What an optimal P, Q and G certificate looks like: the radical CH₃O₃ (SMILES O[C](O)O), in 6-31G

The radical CH₃O₃ (SMILES O[C](O)O, with its heavy atoms numbered from the left). Its nuclei are fixed at these points, in Å:
O1 0.192 −1.318 −0.045
C 0 0 0.302
O3 −1.237 0.493 −0.045
O4 1.046 0.825 −0.045
H5 −0.667 −1.711 −0.24
H6 −1.148 1.433 −0.24
H7 1.815 0.278 −0.24
We keep 25 electrons in 38 localized ROHF/6-31G orbitals of the doublet, and freeze 8 core electrons. Filled in Hartree–Fock: 1 = sp(O1), 2 = p(O1), 3 = σ(O1–C), 4 = σ(O1–H5), 5 = σ(C–O3), 6 = σ(C–O4), 7 = sp(O3), 8 = p(O3), 9 = σ(O3–H6), 10 = sp(O4), 11 = p(O4), 12 = σ(O4–H7). Half filled: 13 = sp(C). Empty: 14 = σ*(O1–C), 15 = σ*(O1–H5), 16 = σ*(C–O3), 17 = σ*(C–O4), 18 = σ*(O3–H6), 19 = σ*(O4–H7). Outer (empty, and beyond the valence shells): 20–23 = s, px, py, pz on O1; 24–27 = s, px, py, pz on C; 28–31 = s, px, py, pz on O3; 32–35 = s, px, py, pz on O4; 36 = s on H5; 37 = s on H6; 38 = s on H7.

H is the Hamiltonian in these orbitals, defined by its integrals rounded to doubles, and E₀ is its lowest doublet energy, in this finite basis and not the continuum. Energies are in millihartree, measured from the Hartree–Fock energy, rounded to −264.02513 hartree. Hartree–Fock means the solution that our iterations reach, which need not be the lowest. Bounds are proved, rounding errors included, and other numbers are only computed. The bounds are rounded outwards, and the windows between them come from the printed numbers. A solve can stop short of its optimum, usually by under 0.1 millihartree, so two solves of the same program can differ slightly.

A lower bound L comes from a semidefinite program that writes H − L as a sum of squares, plus terms that vanish at this electron number and spin. The P, Q and G conditions supply the squares O†O in which O is a sum of terms a_p a_q (P), of terms a†_p a†_q (Q), or of terms a†_p a_q and a constant (G). We take the state with S_z = S.

An upper bound comes from a trial state, for which we try two or more choices of orbitals and starting point, suggested by a rough solve of a larger program that also has squares of cubic operators, and keep the most promising. Apart from the bound, we compute the state's second-order perturbation correction, from a random sample of its terms if there are too many to sum.

A selected-CI trial state of about 1 million determinants in localized orbitals gives E₀ ≤ −439.9, and second-order perturbation theory would lower its energy by 21.0. P, Q and G give E₀ ≥ −589.3, so the window between the bounds is 149.4 wide.

Each condition splits into blocks by the spin of O. Orbitals are numbered as above, with their spins. Every term of G has its Hartree–Fock mean subtracted. A block's weight is the sum of its squared coefficients, its rank counts its orthogonal squares that weigh over 1 millihartree, and its slack is the mean of its squares in the trial state. The slacks add up to the window, apart from rounding.
block | rank | weight | slack
same-spin P | 434 | 25000 | 8.07
opposite-spin P | 541 | 29000 | 14.54
same-spin Q | 27 | 1300 | 2.84
opposite-spin Q | 57 | 4700 | 10.89
spin-conserving G | 543 | 64000 | 97.51
spin-flip G | 383 | 15000 | 15.49

Let Z be a block's Gram matrix, so that its squares sum to Σ Z_AB A†B over its terms A and B. A term's weight is Z_AA. Completing the square on A splits off Z_AA O†O, with O = Σ_B (Z_AB/Z_AA) B. The bound is tight only if O nearly annihilates the ground state. If Hartree–Fock dominates that state, O is built mostly of terms that annihilate Hartree–Fock, and uses the other terms X to cancel what correlation leaves. If X is nearly orthogonal to the rest of those, its best coefficient is about −Σ_B c_B ⟨X†B⟩/⟨X†X⟩, where the c_B are the coefficients of the terms that annihilate Hartree–Fock. Below, means are in the trial state, in thousandths.

Same-spin P. Here are some of its heaviest terms.
term | orbitals | weight
a35↓ a11↓ | outer pz(O4) and p(O4) | 300
a32↓ a11↓ | outer s(O4) and p(O4) | 290
a20↑ a2↑ | outer s(O1) and p(O1) | 260
a35↑ a11↑ | outer pz(O4) and p(O4) | 250
a20↓ a1↓ | outer s(O1) and sp(O1) | 250
a34↓ a10↓ | outer py(O4) and sp(O4) | 240
a36↑ a4↑ | outer s(H5) and σ(O1–H5) | 230
a20↑ a1↑ | outer s(O1) and sp(O1) | 210

Complete the square on a35↓ a11↓. The largest term of O that doesn't annihilate Hartree–Fock is X = a11↓ a8↓, for p(O4) and p(O3), with ⟨X†X⟩ = 973. The largest that do are these.
term B | orbitals | coefficient | ⟨B†B⟩ | ⟨X†B⟩
a35↓ a11↓ | outer pz(O4) and p(O4) | 1.00 | 0.71 | −1
a32↓ a10↓ | outer s(O4) and sp(O4) | 0.48 | 0.63 | 0
a32↓ a12↓ | outer s(O4) and σ(O4–H7) | 0.38 | 2.1 | 0
a34↓ a10↓ | outer py(O4) and sp(O4) | 0.28 | 1.1 | 0
a33↓ a12↓ | outer px(O4) and σ(O4–H7) | 0.24 | 1.3 | 0
a32↓ a6↓ | outer s(O4) and σ(C–O4) | 0.23 | 2.2 | 0
a33↓ a11↓ | outer px(O4) and p(O4) | 0.22 | 1.3 | 0
a19↓ a12↓ | σ*(O4–H7) and σ(O4–H7) | −0.19 | 1.7 | 0
These suggest −(−1.00·1)/973 = 0.001 for the coefficient of X, and the certificate has 0.006.
With only the terms that annihilate Hartree–Fock, ⟨O†O⟩ would be 0.35. With all its terms it is 0.37.

Complete the square on a36↑ a4↑. Its largest terms are these.
term B | orbitals | coefficient | ⟨B†B⟩
a36↑ a4↑ | outer s(H5) and σ(O1–H5) | 1.00 | 0.27
a15↑ a4↑ | σ*(O1–H5) and σ(O1–H5) | 0.45 | 2.1
a36↑ a1↑ | outer s(H5) and sp(O1) | −0.24 | 0.77
a36↑ a3↑ | outer s(H5) and σ(O1–C) | −0.19 | 0.72
a22↑ a1↑ | outer py(O1) and sp(O1) | 0.11 | 1.8
a21↑ a3↑ | outer px(O1) and σ(O1–C) | 0.11 | 3.6
a15↑ a1↑ | σ*(O1–H5) and sp(O1) | −0.10 | 10.2
With only the terms that annihilate Hartree–Fock, ⟨O†O⟩ would be 0.28. With all its terms it is 0.29.

Opposite-spin P. Here are some of its heaviest terms.
term | orbitals | weight
a36↑ a36↓ | outer s(H5) | 270
a36↑ a4↓ | outer s(H5) and σ(O1–H5) | 190
a4↑ a36↓ | σ(O1–H5) and outer s(H5) | 180
a15↑ a36↓ | σ*(O1–H5) and outer s(H5) | 160
a22↑ a22↓ | outer py(O1) | 150
a28↑ a8↓ | outer s(O3) and p(O3) | 150
a33↑ a33↓ | outer px(O4) | 150
a30↑ a30↓ | outer py(O3) | 150

Complete the square on a36↑ a36↓. The largest term of O that doesn't annihilate Hartree–Fock is X = a4↑ a4↓, for σ(O1–H5), with ⟨X†X⟩ = 983. The largest that do are these.
term B | orbitals | coefficient | ⟨B†B⟩ | ⟨X†B⟩
a36↑ a36↓ | outer s(H5) | 1.00 | 0.31 | −16
a15↑ a15↓ | σ*(O1–H5) | 0.44 | 6.7 | −73
a15↑ a36↓ | σ*(O1–H5) and outer s(H5) | 0.29 | 0.19 | −12
a36↑ a15↓ | outer s(H5) and σ*(O1–H5) | 0.29 | 0.19 | −12
a4↑ a36↓ | σ(O1–H5) and outer s(H5) | −0.20 | 0.28 | 1
These suggest −(−1.00·16 − 0.44·73 − 0.29·12 − 0.29·12 − 0.20·1)/983 = 0.056 for the coefficient of X, and the certificate has 0.081.
With only the terms that annihilate Hartree–Fock, ⟨O†O⟩ would be 4.0. With all its terms it is 0.80.

Complete the square on a22↑ a22↓. The largest term of O that doesn't annihilate Hartree–Fock is X = a1↑ a1↓, for sp(O1), with ⟨X†X⟩ = 986. The largest that do are these.
term B | orbitals | coefficient | ⟨B†B⟩ | ⟨X†B⟩
a22↑ a22↓ | outer py(O1) | 1.00 | 0.48 | −11
a23↑ a23↓ | outer pz(O1) | 0.37 | 2.0 | −8
a21↑ a21↓ | outer px(O1) | 0.34 | 0.88 | −24
a20↑ a20↓ | outer s(O1) | 0.34 | 0.38 | −16
a14↑ a14↓ | σ*(O1–C) | 0.27 | 6.1 | −15
a15↑ a15↓ | σ*(O1–H5) | 0.21 | 6.7 | −15
These suggest −(−1.00·11 − 0.37·8 − 0.34·24 − 0.34·16 − 0.27·15 − 0.21·15)/986 = 0.035 for the coefficient of X, and the certificate has 0.069.
With only the terms that annihilate Hartree–Fock, ⟨O†O⟩ would be 6.6. With all its terms it is 1.9.

Same-spin Q. Here are some of its heaviest terms.
term | orbitals | weight
a†16↑ a†5↑ | σ*(C–O3) and σ(C–O3) | 120
a†15↑ a†4↑ | σ*(O1–H5) and σ(O1–H5) | 83
a†18↑ a†9↑ | σ*(O3–H6) and σ(O3–H6) | 83
a†19↑ a†12↑ | σ*(O4–H7) and σ(O4–H7) | 83
a†16↓ a†5↓ | σ*(C–O3) and σ(C–O3) | 69
a†15↓ a†4↓ | σ*(O1–H5) and σ(O1–H5) | 25
a†19↓ a†12↓ | σ*(O4–H7) and σ(O4–H7) | 25

Complete the square on a†16↑ a†5↑. The largest term of O that doesn't annihilate Hartree–Fock is X = a†29↑ a†16↑, for outer px(O3) and σ*(C–O3), with ⟨X†X⟩ = 981. The largest that do are these.
term B | orbitals | coefficient | ⟨B†B⟩ | ⟨X†B⟩
a†16↑ a†5↑ | σ*(C–O3) and σ(C–O3) | 1.00 | 3.3 | −6
a†18↑ a†9↑ | σ*(O3–H6) and σ(O3–H6) | −0.42 | 2.7 | 0
a†31↑ a†8↑ | outer pz(O3) and p(O3) | 0.22 | 3.1 | 0
a†14↑ a†3↑ | σ*(O1–C) and σ(O1–C) | −0.17 | 3.3 | 0
a†17↑ a†6↑ | σ*(C–O4) and σ(C–O4) | 0.17 | 3.3 | 0
a†16↑ a†9↑ | σ*(C–O3) and σ(O3–H6) | 0.16 | 11.2 | 0
a†29↑ a†5↑ | outer px(O3) and σ(C–O3) | 0.14 | 12.3 | −5
a†29↑ a†9↑ | outer px(O3) and σ(O3–H6) | 0.12 | 11.5 | 1
These suggest −(−1.00·6 − 0.14·5 + 0.12·1)/981 = 0.007 for the coefficient of X, and the certificate has 0.008.
With only the terms that annihilate Hartree–Fock, ⟨O†O⟩ would be 2.7. With all its terms it is 2.8.

Opposite-spin Q. Here are some of its heaviest terms.
term | orbitals | weight
a†1↑ a†1↓ | sp(O1) | 320
a†12↑ a†12↓ | σ(O4–H7) | 210
a†5↑ a†5↓ | σ(C–O3) | 160
a†11↑ a†11↓ | p(O4) | 140
a†1↑ a†2↓ | sp(O1) and p(O1) | 71
a†2↑ a†1↓ | p(O1) and sp(O1) | 70
a†16↑ a†5↓ | σ*(C–O3) and σ(C–O3) | 52
a†5↑ a†16↓ | σ(C–O3) and σ*(C–O3) | 46

Complete the square on a†1↑ a†1↓. The largest term of O that doesn't annihilate Hartree–Fock is X = a†14↑ a†14↓, for σ*(O1–C), with ⟨X†X⟩ = 977. The largest that do are these.
term B | orbitals | coefficient | ⟨B†B⟩ | ⟨X†B⟩
a†1↑ a†1↓ | sp(O1) | 1.00 | 3.3 | −15
a†2↑ a†2↓ | p(O1) | 0.28 | 3.4 | −13
a†4↑ a†4↓ | σ(O1–H5) | 0.24 | 6.9 | −7
a†3↑ a†3↓ | σ(O1–C) | 0.20 | 6.0 | −66
a†4↑ a†1↓ | σ(O1–H5) and sp(O1) | 0.13 | 1.1 | −1
a†1↑ a†4↓ | sp(O1) and σ(O1–H5) | 0.13 | 1.1 | −1
These suggest −(−1.00·15 − 0.28·13 − 0.24·7 − 0.20·66 − 0.13·1 − 0.13·1)/977 = 0.035 for the coefficient of X, and the certificate has 0.053.
With only the terms that annihilate Hartree–Fock, ⟨O†O⟩ would be 6.6. With all its terms it is 3.1.

Spin-conserving G. Here are some of its heaviest terms.
term | orbitals | weight
a†12↓ a19↓ | σ*(O4–H7) → σ(O4–H7) | 420
a†12↓ a38↓ | outer s(H7) → σ(O4–H7) | 410
a†5↑ a16↑ | σ*(C–O3) → σ(C–O3) | 400
a†5↓ a16↓ | σ*(C–O3) → σ(C–O3) | 390
a†12↑ a19↑ | σ*(O4–H7) → σ(O4–H7) | 390
a†11↓ a35↓ | outer pz(O4) → p(O4) | 370
a†9↓ a9↓ | σ(O3–H6) | 340
a†12↑ a38↑ | outer s(H7) → σ(O4–H7) | 320

Complete the square on a†12↓ a19↓. The largest term of O that doesn't annihilate Hartree–Fock is X = a†19↑ a12↑, for σ(O4–H7) → σ*(O4–H7), with ⟨X†X⟩ = 986. The largest that do are these.
term B | orbitals | coefficient | ⟨B†B⟩ | ⟨X†B⟩
a†12↓ a19↓ | σ*(O4–H7) → σ(O4–H7) | 1.00 | 9.1 | −73
a†12↑ a19↑ | σ*(O4–H7) → σ(O4–H7) | 0.71 | 9.2 | 0
a†12↓ a38↓ | outer s(H7) → σ(O4–H7) | 0.36 | 0.55 | −12
a†11↓ a35↓ | outer pz(O4) → p(O4) | −0.30 | 5.6 | 25
a†12↓ a33↓ | outer px(O4) → σ(O4–H7) | −0.24 | 0.72 | 8
a†12↓ a32↓ | outer s(O4) → σ(O4–H7) | −0.24 | 0.33 | 5
These suggest −(−1.00·73 − 0.36·12 − 0.30·25 − 0.24·8 − 0.24·5)/986 = 0.089 for the coefficient of X, and the certificate has 0.137.
With only the terms that annihilate Hartree–Fock, ⟨O†O⟩ would be 70.1. With all its terms it is 5.9.

Complete the square on a†5↓ a16↓. The largest term of O that doesn't annihilate Hartree–Fock is X = a†16↑ a5↑, for σ(C–O3) → σ*(C–O3), with ⟨X†X⟩ = 981. The largest that do are these.
term B | orbitals | coefficient | ⟨B†B⟩ | ⟨X†B⟩
a†5↓ a16↓ | σ*(C–O3) → σ(C–O3) | 1.00 | 9.8 | −66
a†5↑ a16↑ | σ*(C–O3) → σ(C–O3) | 0.78 | 10.1 | 0
a†7↑ a7↑ | sp(O3) | −0.33 | 8.6 | 0
a†7↓ a7↓ | sp(O3) | −0.32 | 8.7 | 0
a†8↑ a8↑ | p(O3) | −0.30 | 8.9 | 0
a†9↑ a9↑ | σ(O3–H6) | −0.29 | 11.9 | 0
These suggest −(−1.00·66)/981 = 0.067 for the coefficient of X, and the certificate has 0.155.
With only the terms that annihilate Hartree–Fock, ⟨O†O⟩ would be 89.8. With all its terms it is 10.5.

Spin-flip G. Here are some of its heaviest terms.
term | orbitals | weight
a†12↓ a38↑ | outer s(H7) → σ(O4–H7) | 180
a†12↑ a38↓ | outer s(H7) → σ(O4–H7) | 170
a†12↑ a12↓ | σ(O4–H7) | 120
a†12↓ a19↑ | σ*(O4–H7) → σ(O4–H7) | 100
a†12↑ a19↓ | σ*(O4–H7) → σ(O4–H7) | 100
a†5↓ a16↑ | σ*(C–O3) → σ(C–O3) | 90
a†8↓ a28↑ | outer s(O3) → p(O3) | 86
a†7↑ a7↓ | sp(O3) | 83

Complete the square on a†12↓ a38↑. The largest term of O that doesn't annihilate Hartree–Fock is X = a†19↓ a12↑, for σ(O4–H7) → σ*(O4–H7), with ⟨X†X⟩ = 984. The largest that do are these.
term B | orbitals | coefficient | ⟨B†B⟩ | ⟨X†B⟩
a†12↓ a38↑ | outer s(H7) → σ(O4–H7) | 1.00 | 0.48 | 12
a†12↓ a19↑ | σ*(O4–H7) → σ(O4–H7) | 0.37 | 6.5 | 73
a†19↓ a38↑ | outer s(H7) → σ*(O4–H7) | 0.25 | 0.64 | 2
a†10↓ a38↑ | outer s(H7) → sp(O4) | −0.14 | 0.061 | −4
a†19↓ a19↑ | σ*(O4–H7) | 0.10 | 4.6 | −4
a†12↓ a34↑ | outer py(O4) → σ(O4–H7) | −0.10 | 0.68 | 8
a†12↓ a33↑ | outer px(O4) → σ(O4–H7) | 0.09 | 0.37 | −8
These suggest −(1.00·12 + 0.37·73 + 0.25·2 + 0.14·4 − 0.10·4 − 0.10·8 − 0.09·8)/984 = −0.039 for the coefficient of X, and the certificate has −0.050.
With only the terms that annihilate Hartree–Fock, ⟨O†O⟩ would be 2.4. With all its terms it is 0.47.

Complete the square on a†8↓ a28↑. The largest term of O that doesn't annihilate Hartree–Fock is X = a†28↓ a8↑, for p(O3) → outer s(O3), with ⟨X†X⟩ = 989. The largest that do are these.
term B | orbitals | coefficient | ⟨B†B⟩ | ⟨X†B⟩
a†8↓ a28↑ | outer s(O3) → p(O3) | 1.00 | 0.58 | 9
a†8↓ a29↑ | outer px(O3) → p(O3) | 0.32 | 0.82 | −1
a†7↓ a31↑ | outer pz(O3) → sp(O3) | 0.27 | 1.1 | 16
a†9↓ a31↑ | outer pz(O3) → σ(O3–H6) | 0.25 | 1.1 | 5
a†5↓ a31↑ | outer pz(O3) → σ(C–O3) | 0.19 | 1.1 | 4
These suggest −(1.00·9 − 0.32·1 + 0.27·16 + 0.25·5 + 0.19·4)/989 = −0.015 for the coefficient of X, and the certificate has −0.033.
With only the terms that annihilate Hartree–Fock, ⟨O†O⟩ would be 1.2. With all its terms it is 0.87.